Order of two Bloch levels at Γ in a simple cubic lattice with space group Pa3̄

A particle in the infinite continuum has H = −∇² + V, with

V = −4 C₁ + 0.6 C₂ + 2 C₃
C₁ = cos x cos y cos z
C₂ = cos(2x + y) − cos(2x − y) + cyclic
C₃ = sin 2x cos y sin z + cyclic

Lengths are in units of a/2π and energies of (2πħ/a)²/2m, for a cube of side a. Reciprocal vectors G = (h, j, l) have integer entries, and |G|² = h² + j² + l².

At Bloch vector k = (0, 0, 0), sector A is even under (x, y, z) → (x, −y + π, z + π), and odd under (−x + π, y + π, z) and (x + π, y, −z + π). Sector B is even under (−x + π, y + π, z) and (x + π, y, −z + π), and odd under (x, −y + π, z + π). Bound their lowest levels, E_A and E_B, and Δ = E_B − E_A. “+ cyclic” adds the two images, under x → y → z → x, of all the terms before it in its sum.

Bounds are rounded outwards (lower ones down, upper ones up), and each term in a sum's upper bound is rounded up. Percentages, and bounds on Δ for this V, come from the printed numbers.

Term by term V ≥ −(4×1 + 0.6×6 + 2×3) = −13.6, and subdividing the cell proves V ≥ v = −4.01.

Sector A has symmetrized waves of kinetic energy 1, 2, 2, …, of which twelve are needed.

function | kinetic energy t | mean square
f₁ = cos x | 1 | 1/2
f₂ = sin x sin y | 2 | 1/4
f₃ = cos y cos z | 2 | 1/4
f₄ = sin x cos y sin z | 3 | 1/8
f₅ = sin y sin 2z | 5 | 1/4
f₆ = cos 2x cos y cos z | 6 | 1/8
f₇ = cos x sin 2y sin z | 6 | 1/8
f₈ = sin 2x sin 2z | 8 | 1/4
f₉ = sin 2x sin 2y cos z | 9 | 1/8
f₁₀ = cos 2x sin y sin 2z | 9 | 1/8
f₁₁ = sin 3x sin y | 10 | 1/4
f₁₂ = sin 3x cos y sin z | 11 | 1/8

C₁f₁ = (1/2) f₃ + (1/2) f₆
C₂f₁ = −f₂ − 2 f₇ − f₈ − f₁₁
C₃f₁ = (1/2) f₄ + (1/2) f₅ + (1/2) f₉ + (1/2) f₁₀ + (1/2) f₁₂
Vf₁ = −0.6 f₂ − 2 f₃ + f₄ + f₅ − 2 f₆ − 1.2 f₇ − 0.6 f₈ + f₉ + f₁₀ − 0.6 f₁₁ + f₁₂

So f₁ has energy θ = 1, and squared couplings (after normalization) w₂ = 0.6²/2 = 0.18, w₃ = 2²/2 = 2, w₄ = 1²/4 = 0.25, w₅ = 1²/2 = 0.5, w₆ = 2²/4 = 1, w₇ = 1.2²/4 = 0.36, w₈ = 0.6²/2 = 0.18, w₉ = 1²/4 = 0.25, w₁₀ = 1²/4 = 0.25, w₁₁ = 0.6²/2 = 0.18 and w₁₂ = 1²/4 = 0.25. Orthogonal to f₁, H ≥ t + v ≥ 2 − 4.01 = −2.01. By the Schur complement, any E below −2.01 with Σ w/(t + v − E) ≤ θ − E is a lower bound. At E = −2.74 the sum is 2.18/0.73 + 0.25/1.73 + 0.5/3.73 + 1.36/4.73 + 0.18/6.73 + 0.5/7.73 + 0.18/8.73 + 0.25/9.73 ≤ 2.987 + 0.145 + 0.135 + 0.288 + 0.027 + 0.065 + 0.021 + 0.026 = 3.694, and θ − E = 3.74, so E_A ≥ −2.74. Temple's inequality gives nothing from f₁, since −2.01, the bound on the sector's second level, doesn't exceed θ. V averages 0 in f₃, so f₁ + u f₃ has energy (1 − 2 u + u²)/(1 + 0.5 u²), and u = 1 gives E_A ≤ 0.00.

Sector B starts at t = 1, 2, 3, …, of which twelve are needed.

function | t | mean square
g₁ = sin z | 1 | 1/2
g₂ = sin x cos z | 2 | 1/4
g₃ = cos x sin y cos z | 3 | 1/8
g₄ = sin 2y | 4 | 1/2
g₅ = sin 2x cos y | 5 | 1/4
g₆ = sin 2x sin y sin z | 6 | 1/8
g₇ = cos x cos y sin 2z | 6 | 1/8
g₈ = sin 2y cos 2z | 8 | 1/4
g₉ = sin 2x cos y cos 2z | 9 | 1/8
g₁₀ = sin x sin 2y sin 2z | 9 | 1/8
g₁₁ = sin x cos 3z | 10 | 1/4
g₁₂ = cos x sin y cos 3z | 11 | 1/8

C₁g₁ = (1/2) g₇
C₂g₁ = −g₂ − g₄ − 2 g₆ + g₈ + g₁₁
C₃g₁ = (1/2) g₃ + (1/2) g₅ − (1/2) g₉ + (1/2) g₁₀ − (1/2) g₁₂
Vg₁ = −0.6 g₂ + g₃ − 0.6 g₄ + g₅ − 1.2 g₆ − 2 g₇ + 0.6 g₈ − g₉ + g₁₀ + 0.6 g₁₁ − g₁₂

Here θ = 1, and w₂ = 0.6²/2 = 0.18, w₃ = 1²/4 = 0.25, w₄ = 0.6² = 0.36, w₅ = 1²/2 = 0.5, w₆ = 1.2²/4 = 0.36, w₇ = 2²/4 = 1, w₈ = 0.6²/2 = 0.18, w₉ = 1²/4 = 0.25, w₁₀ = 1²/4 = 0.25, w₁₁ = 0.6²/2 = 0.18 and w₁₂ = 1²/4 = 0.25. E must stay below 2 − 4.01 = −2.01. At E = −2.1 the sum is 0.18/0.09 + 0.25/1.09 + 0.36/2.09 + 0.5/3.09 + 1.36/4.09 + 0.18/6.09 + 0.5/7.09 + 0.18/8.09 + 0.25/9.09 ≤ 2.000 + 0.230 + 0.173 + 0.162 + 0.333 + 0.030 + 0.071 + 0.023 + 0.028 = 3.050, and θ − E = 3.1, so E_B ≥ −2.1. Temple fails, as −2.01 ≤ θ. V averages 0 in g₇, so g₁ + u g₇ has energy (1 − u + 1.5 u²)/(1 + 0.25 u²), and u = 0.39 gives E_B ≤ 0.81.

So far −2.1 ≤ Δ ≤ 3.55, which leaves the order open. Now let P project on a sector's n functions of least kinetic energy, listed above or not. Ritz's upper bound ignores the rest. Schur's lower bound keeps the couplings to them, but lowers V to −4.01 among them. Aronszajn's lowers W = V + 4.01 ≥ 0 to WP(PWP)⁻¹PW, and also bounds the second level, which Temple's inequality needs.

sector | n | Ritz (upper) | Schur | Aronszajn | Temple | (upper − best lower)/splitting | time
A | 1 | 1.00 | −2.74 | −2.17 | no bound | 369% | 5 ms
A | 3 | 0.00 | −1.24 | −1.08 | no bound | 126% | 5 ms
A | 7 | −0.16 | −0.69 | −0.58 | −1.60 | 49% | 6 ms
A | 19 | −0.371 | −0.409 | −0.407 | −0.569 | 4.2% | 7 ms
A | 43 | −0.3958 | −0.3981 | −0.3980 | −0.4177 | 0.26% | 12 ms
A | 100 | −0.397554 | −0.397576 | −0.397575 | −0.397943 | 0.0024% | 32 ms
A | 224 | −0.39757273 | −0.39757277 | −0.39757280 | −0.39757370 | 4.7×10⁻⁶% | 0.1 s
B | 1 | 1.00 | −2.10 | −2.03 | no bound | 353% | 5 ms
B | 3 | 0.80 | −0.89 | −0.33 | no bound | 132% | 5 ms
B | 7 | 0.74 | −0.01 | 0.14 | −4.81 | 70% | 6 ms
B | 16 | 0.493 | 0.441 | 0.444 | 0.021 | 5.7% | 7 ms
B | 38 | 0.4643 | 0.4597 | 0.4599 | 0.3862 | 0.51% | 11 ms
B | 86 | 0.460973 | 0.460924 | 0.460925 | 0.459377 | 0.0056% | 27 ms
B | 193 | 0.46093170 | 0.46093155 | 0.46093155 | 0.46092363 | 1.7×10⁻⁵% | 0.1 s

Hence 0.85850428 ≤ Δ ≤ 0.85850447, and A is lower. Among all the levels at this k (uncertified), E_A is shared by bands 2 to 4 and E_B is shared by bands 5 to 7.

First-order perturbation theory gives Δ = 0, missing the splitting. Second order gives 1 − 2.18/1 − 0.25/2 − 0.5/4 − 1.36/5 − 0.18/7 − 0.5/8 − 0.18/9 − 0.25/10 ≈ −1.835 for A, which is provably too low, by about 167% of |Δ|. For B it gives 1 − 0.18/1 − 0.25/2 − 0.36/3 − 0.5/4 − 1.36/5 − 0.18/7 − 0.5/8 − 0.18/9 − 0.25/10 ≈ 0.045, which is provably too low, by about 48% of |Δ|.

By Hellmann–Feynman, ⟨C⟩ is a level's slope in that term's amplitude. Every term has mean 0 in f₁ and g₁. The means in the converged states are uncertified, and the last column is proved.

term | mean in state A | in state B | Δ without the term
C₁ | 0.48 | 0.08 | [−0.00498, −0.00497]
C₂ | 0.05 | −0.41 | [0.985, 0.986]
C₃ | −0.09 | −0.17 | [0.806, 0.807]

Removing C₁ reverses the order.